N-representability conditions beyond T1 and T2: two C–C π bonds and one C–C σ bond of triacetylene with its C4–C5 bond stretched to 2.90 Å

Triacetylene (C₆H₂, SMILES C#CC#CC#C, with its heavy atoms numbered from the left), with its C4–C5 bond stretched from 1.35 to 2.90 Å. It lies along z. Bond lengths in Å: C3–C4 1.22. We keep 6 electrons in 6 atom-centred combinations of RHF/6-31G orbitals, and freeze the other 32. They are 1 = sp(C4→C5), 2 = sp(C5→C4), 3 = px(C3), 4 = px(C4), 5 = py(C3), 6 = py(C4).

H = Σ h_pq E_pq + ½ Σ (pq|rs)(E_pq E_rs − δ_qr E_ps), where E_pq = a_p†a_q + b_p†b_q, and a and b annihilate up and down electrons. Our bounds are for this finite model, defined by these rounded integrals, with h_pq = h_qp, (pq|rs) = (qp|rs) = (rs|pq) and all others zero. All energies are in millihartree.
h11 = −2423, h22 = −1541, h33 = −2039, h44 = −2291, h55 = −2039, h66 = −2291, h12 = −27, h34 = −167, h56 = −167
(11|11) = 662, (11|22) = 272, (11|33) = 294, (11|44) = 552, (11|55) = 294, (11|66) = 552, (22|22) = 665, (22|33) = 145, (22|44) = 215, (22|55) = 145, (22|66) = 215, (33|33) = 637, (33|44) = 349, (33|55) = 570, (33|66) = 340, (44|44) = 619, (44|55) = 340, (44|66) = 555, (55|55) = 637, (55|66) = 349, (66|66) = 619
(12|12) = 5, (13|13) = 5, (14|14) = 65, (15|15) = 5, (16|16) = 65, (24|24) = 1, (26|26) = 1, (34|34) = 5, (35|35) = 34, (36|36) = 1, (45|45) = 1, (46|46) = 32, (56|56) = 5
(11|12) = −15, (11|34) = −16, (11|56) = −16, (22|12) = −16, (22|34) = −3, (22|56) = −3, (33|12) = −5, (33|34) = −10, (33|56) = −9, (44|12) = −15, (44|34) = −9, (44|56) = −9, (55|12) = −5, (55|34) = −9, (55|56) = −10, (66|12) = −15, (66|34) = −9, (66|56) = −9
(12|34) = 1, (12|56) = 1, (13|14) = −9, (14|23) = 1, (15|16) = −9, (16|25) = 1, (34|56) = 3, (35|46) = 5, (36|45) = 1

We want a narrow window on the energy E of the lowest singlet. What should we reach for if even the three-index conditions T1 and T2 aren't enough? The variational 2-RDM (two-electron reduced density matrix) lower bound, or bootstrap, is a semidefinite program. Its unknowns are the one- and two-body moments (expectation values), and it minimizes ⟨H⟩ under conditions that the true state meets. The moments that it finds, the minimizer, need not be those of any state. They can be taken real, and averaged over spin rotations and the changes of orbitals' signs that leave H unchanged. We start with the sum rules ⟨N⟩ = 6, ⟨E_pq N⟩ = 6⟨E_pq⟩ and ⟨S²⟩ = 0, and with ⟨O†O⟩ ≥ 0 for every O that removes two electrons (the P condition), adds two (Q) or moves one (G). Once we have added the three-index conditions, we set a target for the gap. At each step we try several further conditions, and keep the cheapest that meets the target, or else the cheapest that gains at least three quarters as much as the best.

For orbital 1, say, α1 = a1†a1, β1 = b1†b1, α1′ = 1 − α1, n1 = E11, q1 = n1 − 1, S1 is its spin, and s1 projects on single occupation. A configuration lists the number of electrons in each orbital. The upper bound comes from a trial state, here the lowest singlet eigenvector, at −8211.503. Its main configurations, with their weights rounded down, are 111111 36.5%, 111120 9.9%, 112011 9.9%, 110211 9.2%, 111102 9.2%, 110220 5.6%. Numbers are computed in floating point unless they are called proved. Proved bounds are rounded outwards. Unproved energies and gains can be off by 1 in their last digit, as we round them so that they add up. Working uses the printed numbers, an expectation value given without working uses the unrounded moments, and a 0 may be a small number rounded.

P, Q and G give −8222.786, which leaves a gap of 11.283. We show a few of the moments, rounded, in units of 10⁻⁴. We mostly pick ones that differ a lot from the trial state's, or that a test below depends on.
moment | meaning | trial state | minimizer
q1 | excess electrons in sp(C4→C5) | 51 | 246
s2 | sp(C5→C4) singly occupied | 8863 | 8909
S1·S4 | spin correlation of sp(C4→C5) and px(C4) | 568 | 837
S1·S6 | spin correlation of sp(C4→C5) and py(C4) | 568 | 837
S2·S3 | spin correlation of sp(C5→C4) and px(C3) | 568 | 802
E41² | a pair from sp(C4→C5) to px(C4) | −30 | −124
E61² | a pair from sp(C4→C5) to py(C4) | −30 | −124
Against the trial state, the minimizer changes the terms of H that move no electrons by −23.92. Among the others, it saves most on moving a pair from sp(C4→C5) to px(C4) (−0.61), then a pair from sp(C4→C5) to py(C4) (−0.61), then two electrons from px(C3) and py(C3) to px(C4) and py(C4) (−0.28).

Erdahl's T1 condition is ⟨O†O + OO†⟩ ≥ 0 for any sum O of products of three annihilators. The three-body terms cancel. T2 is like T1, but for products of a creator followed by two annihilators. The negative eigenvalues of the whole T1 matrix, over spin orbitals, add up to −2970 in those units, with most weight on products of the orbitals 134 (9%), 156 (9%), 124 (6%) and 126 (6%). Those of T2 add up to −12601, led by 1†12 (5%), 2†12 (3%), 2†34 (2%) and 2†56 (2%).

To find the numbered tests, we scan thousands of simple inequalities at the minimizer, and pick a few that it breaks, favouring short ones with a large estimated gain.

(1) This tests the spins and occupations of sp(C4→C5), sp(C5→C4) and px(C4) with the T2 operators u = b1†a1a2, v = b4†a2a4 and w = b6†a2a6, writing (u,v) for ⟨u†v + vu†⟩.
(u,u) = ⟨α1β1′α2 + α1′β1α2′⟩ = ⟨½ s1 + ⅔ S1·S2⟩ = ½(8783) + ⅔(−6503) ≈ 56
(v,v) = ⟨α2α4β4′ + α2′α4′β4⟩ = ⟨½ s4 + ⅔ S2·S4⟩ = ½(6408) + ⅔(−891) = 2610
(w,w) = ⟨α2α6β6′ + α2′α6′β6⟩ = ⟨½ s6 + ⅔ S2·S6⟩ = ½(6408) + ⅔(−891) = 2610
(u,v) = ⟨a1†b4†b1a4⟩ = ⟨−⅔ S1·S4⟩ = −⅔(837) = −558
(u,w) = ⟨a1†b6†b1a6⟩ = ⟨−⅔ S1·S6⟩ = −⅔(837) = −558
(v,w) = ⟨−a4†b6†b4a6⟩ = ⟨⅔ S4·S6⟩ = ⅔(317) ≈ 211
For O = 5u + v + w, (O,O) = 25(56) + 2610 + 2610 + 10(−558) + 10(−558) + 2(211) = −4118, which is impossible. The trial state gives 1118.

(2) X = q1 + q2, the electrons in sp(C4→C5) and sp(C5→C4) less 2, takes integer values, so X² ≥ X.
⟨X⟩ = ⟨q1 + q2⟩ = 246 + (−42) = 204
⟨X²⟩ = ⟨2 − s1 − s2 + 2 q1q2⟩ = 20000 − 8783 − 8909 + 2(−1116) = 76
⟨½X(X − 1)⟩ = ½(76) − ½(204) = −64, which is impossible. The trial state gives 3.7.

T2′ extends T2 by letting each of its two squares add its own single annihilators, on any of the same orbitals, to O.
Adding all of T1, which costs 2695, leaves 3.107. Adding all of T2′ as well, which costs 30201, leaves 0.843.

Step 1. Together they give −8212.346, which leaves a gap of 0.843. We set a target of 0.03.
moment | meaning | trial state | minimizer
S1·S3 | spin correlation of sp(C4→C5) and px(C3) | −655 | −670
S1·S5 | spin correlation of sp(C4→C5) and py(C3) | −655 | −670
S2·S4 | spin correlation of sp(C5→C4) and px(C4) | −655 | −670
E43E65 | electrons from px(C3) to px(C4) and from py(C3) to py(C4) | 7241 | 7136
E64E35 | electrons from px(C4) to py(C4) and from py(C3) to px(C3) | −4878 | −4894
Against the trial state, the minimizer changes the terms of H that move no electrons by −2.39. Among the others, it saves most on moving two electrons from px(C3) and py(C3) to px(C4) and py(C4) (−0.05), then two electrons from px(C4) and py(C3) to px(C3) and py(C4) (−0.02), then a pair from sp(C4→C5) to px(C4) (−0.02).

We can ask that a few orbitals have a positive reduced density matrix, with only the electron numbers and spins that the other orbitals can complete. Its higher moments are new unknowns, shared with any other condition on those orbitals. Three-positivity is ⟨O†O⟩ ≥ 0 for every O with terms of degree one and three, with the three-body moments as new unknowns.
A condition's cost is its number of Lagrange multipliers: one for an equation or inequality, and r(r + 1)/2 for each spin block with r rows, which makes 2034 for P, Q and G. Its least eigenvalue is that of its matrix at the current minimizer, in the moments' units, with a row for each distinct product of operators. Its gain is the rise in the bound when we add it and solve again. A density matrix has a row for each allowed state. Higher moments are chosen to make the least eigenvalue as large as possible, even where kept conditions share them.
To search for good orbitals for a type and size of condition, we find its least eigenvalue on up to 20 sets, and try those where it is lowest.
condition | cost | least eigenvalue | gain
density matrix of {1,2,4} | 105 | −0.04 | 0.004
density matrix of {2,3,4,5} | 860 | −0.12 | 0.173
density matrix of {2,3,5,6} | 860 | −0.12 | 0.173
density matrix of {3,4,5,6} | 860 | −0.12 | 0.054
density matrices of all triples | 2100 | −0.04 | 0.005
three-positivity on {1,3,5,6} | 5732 | −3.7 | 0.080
three-positivity on {1,3,4,5,6} | 21330 | −9.4 | 0.508
three-positivity on {2,3,4,5,6} | 21330 | −9.3 | 0.512
We keep three-positivity on {2,3,4,5,6}, and the gap falls to 0.331.

Step 2.
moment | meaning | trial state | minimizer
q2 | excess electrons in sp(C5→C4) | −51 | −47
S1·S3 | spin correlation of sp(C4→C5) and px(C3) | −655 | −659
S1·S5 | spin correlation of sp(C4→C5) and py(C3) | −655 | −659
E21 | an electron from sp(C4→C5) to sp(C5→C4) | 6239 | 6234
E41² | a pair from sp(C4→C5) to px(C4) | −30 | −34

The Brillouin conditions are ⟨[H, E_pq]⟩ = 0, which holds in any eigenstate.
condition | cost | least eigenvalue | gain
Brillouin conditions | 15 | – | 0.002
density matrix of {1,2,4} | 105 | 0.05 | 0.000
density matrix of {1,2,3,5} | 860 | −0.04 | 0.109
density matrix of {1,2,4,5} | 860 | −0.03 | 0.085
density matrix of {1,2,4,6} | 860 | −0.04 | 0.119
three-positivity on {1,2,4,6} | 5732 | −0.14 | 0.053
three-positivity on {1,2,3,4,6} | 21330 | −2.3 | 0.136
three-positivity on {1,2,4,5,6} | 21330 | −2.3 | 0.136
three-positivity on {1,3,4,5,6} | 21330 | −0.01 | 0.001
The last addition has cut the gain of three-positivity on {1,3,4,5,6} from 0.508 to 0.001. We keep the density matrix of {1,2,4,6}, and the gap falls to 0.212.

Step 3. The unit is now 10⁻⁵.
moment | meaning | trial state | minimizer
q1 | excess electrons in sp(C4→C5) | 508 | 481
q2 | excess electrons in sp(C5→C4) | −509 | −469
q1q4 | excess electrons in sp(C4→C5) times excess electrons in px(C4) | −924 | −959
E21 | an electron from sp(C4→C5) to sp(C5→C4) | 62395 | 62319
E41² | a pair from sp(C4→C5) to px(C4) | −305 | −325

condition | cost | least eigenvalue | gain
density matrix of {3,4,5} | 105 | 0.61 | 0.000
density matrix of {1,2,3,4} | 860 | −0.19 | 0.017
density matrix of {1,2,3,5} | 860 | −0.07 | 0.007
density matrix of {1,2,5,6} | 860 | −0.19 | 0.017
three-positivity on {3,4,5,6} | 5732 | 0.49 | 0.000
three-positivity on {1,2,3,4,6} | 21330 | −15 | 0.051
three-positivity on {1,2,4,5,6} | 21330 | −15 | 0.051
We keep three-positivity on {1,2,3,4,6}, and the gap falls to 0.161.

Step 4.
moment | meaning | trial state | minimizer
S1·S3 | spin correlation of sp(C4→C5) and px(C3) | −6547 | −6604
S1·S4 | spin correlation of sp(C4→C5) and px(C4) | 5680 | 5724
S2·S4 | spin correlation of sp(C5→C4) and px(C4) | −6547 | −6599
E21 | an electron from sp(C4→C5) to sp(C5→C4) | 62395 | 62341
E61² | a pair from sp(C4→C5) to py(C4) | −305 | −334
Against the trial state, the minimizer changes the terms of H that move no electrons by −0.308. Among the others, it saves most on moving an electron from sp(C4→C5) to sp(C5→C4) (−0.039), then a pair from sp(C4→C5) to py(C4) (−0.019).

condition | cost | least eigenvalue | gain
density matrix of {1,2,5} | 105 | 0.55 | 0.000
density matrix of {1,2,5,6} | 860 | −0.09 | 0.017
density matrix of {1,4,5,6} | 860 | −0.02 | 0.046
density matrix of {2,3,4,5} | 860 | −0.02 | 0.031
three-positivity on {3,4,5,6} | 5732 | 0.99 | 0.000
three-positivity on {1,2,3,5,6} | 21330 | −7.9 | 0.055
three-positivity on {1,2,4,5,6} | 21330 | −8.0 | 0.039
We keep the density matrix of {1,4,5,6}, and the gap falls to 0.115.

We stop here, at our limit of four steps.

These four additions cost 44380, and fall short of the target. Leaving out each addition in turn would lose 0.202, 0.053, 0.039 and 0.046. With our additions but without T2′, the gap would be 0.172.

For the conditions that we kept, the Lagrange multipliers write H as a constant plus terms with nonnegative expectation values (a sum-of-squares certificate, too long to print). Rounding them and the trial state, checking in exact arithmetic and rounding the result outwards proves −8211.618 ≤ E ≤ −8211.503.
Evaluating the certificate in the trial state shows where the remaining gap is, rounded so as to add up: 0.002 in all of T1, 0.015 in all of T2′, 0.054 in three-positivity on {2,3,4,5,6}, 0.005 in the density matrix of {1,2,4,6}, 0.032 in three-positivity on {1,2,3,4,6} and 0.007 in the density matrix of {1,4,5,6}. The other conditions have under 0.001 each.